The ground-state spin of Fe₁₂ as a polyhedron of 8 triangles and 6 quadrilaterals

All 12 sites are Fe³⁺ (s = 5/2). H = Σ J Sᵢ·Sⱼ over 24 bonds (model values, cm⁻¹):
J = 50 on the path 1–2–…–9, 1–9, 1–10, 2–12, 3–6, 3–9, 4–12, 5–11, 6–9, 7–11, 8–10, 10–11, 10–12, 11–12
J = 20 on 3–12, 6–11, 9–10
Without diagonalizing, which total spin from 0 to 30 has the least energy E(S)? M is the total Sᶻ.

Bounds are rounded outwards (lower ones down, upper ones up). Differences and the percentage come from the printed bounds.

Lieb–Mattis fails on the loop 1–9–10–1, with its 3 antiferromagnetic bonds. A best collinear state turns 2, 4, 5, 7, 9, 10 down and frustrates 3–6, 3–12, 4–5, 6–11, 9–10, 11–12, for an energy −6937.5 + 2×1312.5 = −4312.5 and |M| = 0. A matrix-product state certifies E(0) ≤ −5671.4. Any sector with a lower bound above that is out.

Split H − 245M into solvable pieces, whose minima add up to a lower bound. S(A) sums the spins on the sites A, and a ⊗ b → c gives the sizes of two spins and of their sum. M′ is a piece's own M:
  50 S₁·S₂ − 100M′ is least at 5/2 ⊗ 5/2 → 1: 50×(−7.75) − 100×1 = −487.5; likewise S₄·S₅ and S₇·S₈
  5 S(1,9,10)² − 25M′ is least at spin 3/2: 5×3.75 − 25×(3/2) = −18.75; likewise S(2,3,12)², S(3,4,12)², S(5,6,11)², S(6,7,11)² and S(8,9,10)²
  25 S(3,6,9)² − 75M′ is least at spin 1/2: 25×0.75 − 75×(1/2) = −18.75; likewise S(10,11,12)²
  40 S(1,8)·S(9,10) − 120M′ is least at 5 ⊗ 5 → 2: 40×(−27) − 120×2 = −1320; likewise S(2,4)·S(3,12) and S(5,7)·S(6,11)
Bonds in several pieces get their full J: 40 + 10 = 50 on 1–9; 2×10 = 20 on 3–12 (and bonds equivalent by symmetry). The pieces' fields total 120 + 100 + 25 = 245 on 1, 2, 4, 5, 7, 8; 120 + 75 + 2×25 = 245 on 3, 6, 9, 10, 11, 12. Subtract the squares' s(s+1) terms, 2100. The sum is −3×487.5 − 6×18.75 − 2×18.75 − 3×1320 − 2100 = −7672.5, so at M = S, E(S) ≥ −7672.5 + 245S. That reaches −5671.4 at S ≈ 8.17, and excludes S ≥ 9.

A moment bound minimizes ⟨H⟩ requiring only ⟨O†O⟩ ≥ 0 for spin polynomials O of a given degree (at degree 3, scalars and vectors on connected sites), and that S² acts as S(S+1) in the moments used. Optimality adds two facts about a sector's lowest state: ⟨[H, Sᵢ·Sⱼ×Sₖ]⟩ = 0, and ⟨[O, [H, O]]⟩ ≥ 0 for O = Σ c Sᵢ·Sⱼ. Certified bounds on E(S) (costs are for S = 0), with a dash where one wasn't run:
S | multiplets | degree 1 (10 moments, <0.1 s) ≥ | degree 2 (236, 0.2 s) ≥ | + optimality (236, 0.3 s) ≥ | + degree 3 (1770, 6 s) ≥ | trial ≤
0 | 1,949,156 | −6995.4 | −5737.4 | −5721.4 | −5676.1 | −5671.4
1 | 5,696,691 | −6969.5 | −5713.5 | −5696.2 | −5650.6 | −5634.1
2 | 9,010,561 | −6917.6 | −5661.4 | – | – | –
3 | 1.2×10⁷ | −6839.7 | −5582.0 | – | – | –
4 | 1.3×10⁷ | −6735.8 | −5475.3 | – | – | –
5 | 1.4×10⁷ | −6605.9 | −5341.4 | – | – | –
6 | 1.5×10⁷ | −6449.9 | −5180.5 | – | – | –
7 | 1.4×10⁷ | −6267.8 | −4992.4 | – | – | –
8 | 1.3×10⁷ | −6059.5 | −4777.2 | – | – | –
The spins not listed are already excluded.

Degree 1 removes none; degree 2 removes S = 2 to 8; optimality removes none; degree 3 removes S = 1. E(0) is enclosed to 4.7 cm⁻¹ (0.083% of 5671.4). So the ground state has S = 0, as the collinear state suggests. The lowest level of another spin lies between −5661.4 + 5671.4 = 10 and −5634.1 + 5676.1 = 42 cm⁻¹ higher.

Uncertified, symmetrized ⟨Sᵢ·Sⱼ⟩ at S = 0 in the last relaxation (trial state in brackets), for one bond of each symmetry class: −6.06 (−6.05) on 1–2, −6.77 (−6.78) on 1–9, −3.54 (−3.52) on 3–6, 5.96 (5.98) on 3–12.